Five particles with a Yukawa potential in two dimensions: the lowest level of each permutation symmetry

Five particles of equal mass move in the two-dimensional continuum at zero total momentum, with H = Σpᵢ²/2m + Σv(rᵢⱼ) over 10 pairs and v(r) = −exp(−0.2r)/r. Units are ħ = m = 1. Functions of their positions are sorted by Young diagrams, from the symmetric [5] to the antisymmetric [1,1,1,1,1]. Bound the bottom E of the spectrum for each diagram. Which orderings follow?

Bounds and ranges are rounded outwards (lower ends down, upper ends up). Gaps come from the printed numbers.

Pairs. At zero total momentum H is the sum over pairs of ap² + v with a = 2/5 (Hall–Post), so an even pair is above that operator's lowest even level, and an odd pair above its lowest odd one (0 if there is none). These are at least −2.308 and −0.119. On average, even pairs outnumber odd ones by the diagram's content, Σ(column − row).
Stars. H is also half the sum, over each choice of a central particle, of the others moving independently around it in ap² + v with a = 1/4 (Lévy-Leblond). They must fill its levels as if each column of the diagram were one kind of fermion. Let Fₙ be the sum of the lowest n states; labels such as 1p count the levels within a partial wave. A column of length n then contributes [(5 − n)Fₙ + nFₙ₋₁]/2. The lowest states are at or above −3.805 (1s), −0.276 (2s) and −0.272 (1p ×2).
diagram | content | even, odd pairs | pairs: E ≥
[5] | 10 | 10, 0 | −23.08
[4,1] | 5 | 7.5, 2.5 | −17.61
[3,2] | 2 | 6, 4 | −14.33
[3,1,1] | 0 | 5, 5 | −12.14
[2,2,1] | −2 | 4, 6 | −9.95
[2,1,1,1] | −5 | 2.5, 7.5 | −6.67
[1,1,1,1,1] | −10 | 0, 10 | −1.19
Stars beat pairs for none of these; for [1,1,1,1,1] they give 2.5 F₄ ≥ −11.57.

Upper bounds come from one determinant for each column, a product that has exactly that symmetry because the columns fill nested sets of oscillator orbitals, the lowest being exp(−r²/2s), filled in the order x, y, xx, xy, …. With Q quanta, their internal kinetic energy is (Q + 4)/2s, and their potential energy is a sum of Talmi integrals Iₖ, the means of v in the densities r²ᵏ exp(−r²/2s). As v is concave in r², any tangent α + λr² lies above it, and that solvable problem bounds E from the same side (envelope theory). The gap to the best lower bound is relative to the size of the lower bound.
diagram | Q | ⟨V⟩ | s | E ≤ | envelope: E ≤ | gap
[5] | 0 | 10I₀ | 0.102 | −17.71 | −4.40 | 23%
[4,1] | 1 | (15/2)I₀ + (5/2)I₁ | 0.21 | −10.14 | −2.23 | 42%
[3,2] | 2 | (23/4)I₀ + (7/2)I₁ + (3/4)I₂ | 0.387 | −6.10 | −1.10 | 57%
[3,1,1] | 2 | 5I₀ + 5I₁ | 0.417 | −5.54 | −1.10 | 54%
[2,2,1] | 3 | (7/2)I₀ + (11/2)I₁ + I₂ | 0.747 | −3.18 | −0.47 | 68%
[2,1,1,1] | 4 | (19/8)I₀ + (15/2)I₁ − (17/8)I₂ + (9/4)I₃ | 1.22 | −1.91 | −0.12 | 71%
[1,1,1,1,1] | 6 | (79/8)I₁ − (19/4)I₂ + (39/8)I₃ | 4.12 | −0.30 | – | 75%

What follows. The bounds order 13 of the 21 pairs of diagrams, through chains of these steps: [5] is below [4,1], [3,2] and [3,1,1]; [4,1] is below [2,2,1] and [2,1,1,1]; [3,2], [3,1,1], [2,2,1] and [2,1,1,1] are below [1,1,1,1,1]. The step from [5] to [4,1] costs between 0.1 and 13.